Stark shift of uracil at 20 kV/cm

Treat uracil (SMILES O=c1cc[nH]c(=O)[nH]1) as a rigid rotor with principal axes a, b and c, ignoring nuclear spin. Its calculated dipole (B3LYP/def2-SVPD) is 1.34 D along the a axis and 4.29 D along the b axis. With no angular momentum about the field, a state is a function of the field's direction n = (x, y, z) in the frame (a, b, c). In GHz, with its rounded rotational constants, a coupling of 0.5034 per D·kV/cm and L = −i n×∇ on the unit sphere,

H = 3.87 L_x² + 2.01 L_y² + 1.32 L_z² − 13.5x − 43.2y.

Bound its lowest eigenvalue E, and how well 20 kV/cm orients the dipole. All claims are about this model, not about experiment.

Bounds, including derived ones and any figure marked "at least", are rounded outwards (lower ones down, upper ones up), and the field term's minimum is rounded down. Gaps and percentages come from the printed bounds.

The field term alone gives E ≥ −45.2603. To use the kinetic energy, take Barta's bound E ≥ min Hψ/ψ with ψ = exp(k·n). The linear part of this local energy is (3.33k_x − 13.5)x + (5.19k_y − 43.2)y, when k_z = 0, and the rest is −3.87(n×k)_x² − 2.01(n×k)_y² − 1.32(n×k)_z². Cancelling the linear part, with k ≈ (4.05, 8.32, 0), proves E ≥ −302, worse than before. The better choice k = (0.8, 2.2, 0) has

Hψ/ψ ≈ −10.836x − 31.782y − 6.389x² + 4.646xy − 0.845y² − 20.017z².

Add 20.02(x² + y² + z² − 1), which is zero, and complete the squares:

13.63(x + 0.1704y − 0.3975)² + 18.78(y − 0.797)² + 0.0028z² − 34.103.

Done in exact fractions, this gives E ≥ −34.11.

From above, k = (1, 2.8, 0) has |⟨n⟩| = coth 2|k| − 1/(2|k|) = 0.831845, with |k| = 2.97321, and energy (0.831845/2.97321)(1.665·1² + 2.595·2.8² − 13.5·1 − 43.2·2.8). Hence E ≤ −31.46.

For a convergent ladder, keep the spherical harmonics up to J, and within the rest replace the field term by its minimum, about −45.2603. That lowers H and leaves only shell J + 1 coupled; higher shells lie above 1.32(J + 2)(J + 3) − 45.2603. At J = 0 the coupled levels solve E = −13.5²/[3(−41.93 − E)] − 43.2²/[3(−40.07 − E)], the rest of shell 1 lies at −39.38, and the bound is the least of all these.

J | lower | Ritz (upper) | gap/|E| | time
0 | −54 | 0 | 170% | 4 ms
1 | −47 | −23 | 76% | 4 ms
2 | −38.4 | −29.9 | 27% | 4 ms
3 | −32.6 | −31.4 | 3.8% | 5 ms
4 | −31.760 | −31.691 | 0.22% | 6 ms
5 | −31.7210 | −31.7173 | 0.012% | 8 ms
6 | −31.71935 | −31.71920 | 0.00047% | 8 ms
7 | −31.719293 | −31.719288 | 1.6×10⁻⁵% | 10 ms
8 | −31.719291 | −31.719290 | 3.2×10⁻⁶% | 20 ms

So the exponentials miss E by 7.5% from below and 0.82% from above, and the ladder passes them at J = 3 and J = 4. Second-order perturbation theory, −(13.5²/3.33 + 43.2²/5.19)/3 = −138, is too low by at least 100. Harmonic libration about the field, with quanta 10.93 and 18.31, gives half their sum less 45.2603, or −30.64, too high by at least 1.0. Taken alone, the dipole along a gives [−7.6675, −7.6674] and the dipole along b gives [−29.805, −29.804]; their sum is too low by at least 5.7.

E is concave in the field, and its slope against the relative field is −√(13.5² + 43.2²)⟨cos⟩, for the angle between dipole and field. At 19.8 and 20.2 kV/cm it is at least −31.34033 and −32.09864, against at most −31.71929 midway. So (−31.34033 + 31.71929)/0.01 ≤ √(13.5² + 43.2²)⟨cos⟩ ≤ (−31.71929 + 32.09864)/0.01, and for uracil ⟨cos⟩ lies in [0.83729, 0.83816]. The last Ritz state has ⟨n⟩ = (0.277, 0.791, 0), uncertified, for a dipole along (0.298, 0.954, 0). The next eigenvalue of this H, 3.33 above E without a field, lies in [−20.51329, −20.51328] by the last row's matrices, which is 11.2060 to 11.2061 above it.

Gaps and ratios use the printed bounds unless stated. Intermediate decimals and uncertified values are each rounded from full precision. The comparisons with E use the table's best bounds, which are tighter than the worked exponentials'.